Delsarte–Yudin bounds for 77 particles on the sphere S⁴ with the Coulomb repulsion 1/r

N = 77 classical particles lie on the unit sphere in ℝ⁵, and r is the chord between two. The energy E sums 1/r over all 2926 pairs, and E₀ is its minimum.

Bounds are rounded outwards (lower ones down, upper ones up). Gaps come from the printed bounds, and shares of the gap are rounded so that they add up.

With t = x·y = 1 − r²/2, a pair has f(t) = 1/(2 − 2t)^(1/2). The zonal polynomials of S⁴ are P₁ = t, P₂ = (5t² − 1)/4, P₃ = (7t³ − 3t)/4, P₄ = (21t⁴ − 14t² + 1)/8, P₅ = (33t⁵ − 30t³ + 5t)/8, P₆ = (429t⁶ − 495t⁴ + 135t² − 5)/64, P₇ = (715t⁷ − 1001t⁵ + 385t³ − 35t)/64, … By the addition theorem, each structure factor S_k = 1 + (2/77) Σ_pairs P_k(t) is a sum of squares. For h = Σ c_k P_k,
E = 2964.5 c₀ − 38.5 h(1) + Σ_pairs (f − h) + 38.5 Σ_(k≥1) c_k S_k,
so E₀ ≥ 2964.5 c₀ − 38.5 h(1) if h ≤ f and c₁, c₂, … ≥ 0.

Where should h touch f? The uniform moments are ⟨t^j⟩ = 0, 1/5, 0, 3/35, 0, 1/21, 0, 1/33, … If S₁ to S_m vanished, a particle's 76 partners would have Σ t^j = 77⟨t^j⟩ − 1 = −1, 72/5, −1, 28/5, −1, 8/3, −1, 4/3, … up to j = m. Rule m, the Gauss or Radau quadrature for these sums, puts w partners at each root t of a polynomial. As f's derivatives are nonnegative, its Hermite interpolant there is an h ≤ f. Each has c_k ≥ 0, and proves E₀ ≥ 38.5 Σ w f. The last column is the rule's own 1 + Σ w P_(m+1)(t), which no real configuration can make negative. All entries are calculated from the unrounded t and w.
m | polynomial | t (w) | f(t) | lower bound | S_(m+1)
1 | 76t + 1 | −0.013 (76) | 0.7025 | 2055 | −18
2 | (t + 1)(375t − 67) | −1 (12.37), 0.179 (63.63) | 0.5000, 0.7802 | 2149.5 | −19
3 | 355t² + 20t − 67 | −0.464 (36.69), 0.407 (39.31) | 0.5845, 0.9184 | 2215.5 | −7.4
4 | (t + 1)(469t² − 94t − 67) | −1 (3.54), −0.291 (42.27), 0.491 (30.19) | 0.5000, 0.6224, 0.9914 | 2233.2 | −7.3
5 | 399t³ + 70t² − 151t − 10 | −0.679 (15.81), −0.065 (38.65), 0.568 (21.54) | 0.5458, 0.6852, 1.076 | 2244.21 | −2.7
6 | (t + 1)(141t³ − 7t² − 47t + 1) | −1 (1.19), −0.564 (20.75), 0.021 (35.25), 0.592 (18.81) | 0.5000, 0.5654, 0.7147, 1.107 | 2246.56 | −0.93
7 | 81t⁴ + 60t³ − 34t² − 20t + 1 | −0.881 (3.2), −0.503 (21.09), 0.047 (33.48), 0.597 (18.22) | 0.5156, 0.5767, 0.7242, 1.114 | 2246.892 | 4.0
At m = 8, the rule has a root outside (−1, 1). Rule 7 has S₉ = 3.5, S₁₀ = −2.1, S₁₁ = −0.034, S₁₂ = 1.8, S₁₃ = 0.95.

For an explicit h of degree 6, round the nodes to −1, −0.6, −0.6, 0, 0, 0.6, 0.6 (doubled where h is tangent). Calculated unrounded and shown to 5 decimals, f's divided differences are
order 0: 0.5, 0.55902, 0.55902, 0.70711, 0.70711, 1.11803, 1.11803
order 1: 0.14754, 0.17469, 0.24682, 0.35355, 0.68488, 1.39754
order 2: 0.06788, 0.12021, 0.1779, 0.55221, 1.18777
order 3: 0.05233, 0.09615, 0.31193, 1.05927
order 4: 0.04382, 0.17982, 0.62279
order 5: 0.085, 0.36914
order 6: 0.17759
h = 0.5 + 0.14754(t + 1) + 0.06788(t + 1)(t + 0.6) + 0.05233(t + 1)(t + 0.6)² + 0.04382(t + 1)(t + 0.6)²t + 0.085(t + 1)(t + 0.6)²t² + 0.17759(t + 1)(t + 0.6)²t²(t − 0.6)
= 0.70711 + 0.35355t + 0.2436t² + 0.17904t³ + 0.27344t⁴ + 0.36914t⁵ + 0.17759t⁶
= 0.78772 + 0.51817 P₁ + 0.40529 P₂ + 0.29407 P₃ + 0.18223 P₄ + 0.08949 P₅ + 0.02649 P₆.
Here f − h = (t + 1)(t + 0.6)²t²(t − 0.6)² f⁽⁷⁾(ξ)/5040 ≥ 0, h(1) = 2.3035 and E₀ ≥ 2246.5.

Rule 7 violates S₁₀ ≥ 0. Linear programs go further, with h ≤ f proved in interval arithmetic.
degree | k > 7 held at S_k ≈ 0 | nearest shells t (w) with w ≥ 0.01, uncertified | lower bound | next S_k ≤ −0.002 (k ≤ 24) | seconds
10 | 10 | −0.454 (18.47), 0.055 (32.57), 0.598 (18.11) | 2246.934 | S₁₁ = −2.0 | 0.05
11 | 10, 11 | −0.246 (11.98), 0.08 (28.46), 0.6 (17.86) | 2247.000 | S₁₂ = −0.051 | 0.04
12 | 10, 11, 12 | −0.241 (12), 0.081 (28.31), 0.6 (17.86) | 2247.001 | – | 0.05

The best of 1000 numerical descents has, numerically, 15 kinds of site, with t from −1 to 0.681. Its verified energy gives 2247.001 ≤ E₀ ≤ 2247.726. Random positions average 2340.80, so the correlation energy (the amount that the upper bound saves) is 93.07. Relative to the correlation energy, the gap is 207% at degree 1, 106% at 2, 35% at 3, 16% at 4, 3.8% at 5, 1.3% at 6, 0.90% at 7, 0.85% at 10, 0.78% at 11 and 0.78% at 12.

Of the remaining gap of 0.725, Σ (f − h) supplies 37.6% (all shares are uncertified, and from unrounded values). Here the trial's pairs are assigned to the relaxed optimum's nearest shell in t:
r | partners, relaxed | partners, trial | share of gap
0.895 | 17.9 | 18 | 30.1%
1.356 | 28.3 | 30.34 | 7.1%
1.576 | 12.0 | 9.4 | 0.1%
1.785 | 16.4 | 16.94 | 0.2%
1.976 | 1.35 | 0.55 | 0.1%
2.000 | 0.12 | 0.78 | under 0.1%
The S_k supply 62.4%, with 6.2% from those that the next table leaves out. Forbidding P_k at degree 12 adds the last column to the relative gap. A 0 means zero within the solvers' tolerance.
k | c_k | relaxed S_k | trial S_k | share of gap | loss
1 | 0.523 | 0 | 7.9×10⁻⁹ | under 0.1% | 624%
2 | 0.416 | 0 | 5.3×10⁻⁵ | 0.1% | 177%
4 | 0.204 | 0 | 0.0098 | 10.6% | 30%
5 | 0.112 | 0 | 0.0030 | 1.8% | 12%
6 | 0.0472 | 0 | 0.066 | 16.7% | 2.3%
7 | 0.0118 | 0 | 0.31 | 19.2% | 0.19%
8 | 0 | 4.6 | 4.5 | 0% | 0
9 | 0 | 1.5 | 0.35 | 0% | 0
10 | 0.00196 | 0 | 0.75 | 7.8% | 0.11%

No slack term can exceed the gap, so a ground state has every r ≥ 0.35 (by interval bounds on the last f − h; the trial's least is 0.799) and S₁ ≤ 0.725/(38.5c₁) ≤ 0.037, or |Σx| ≤ 1.7.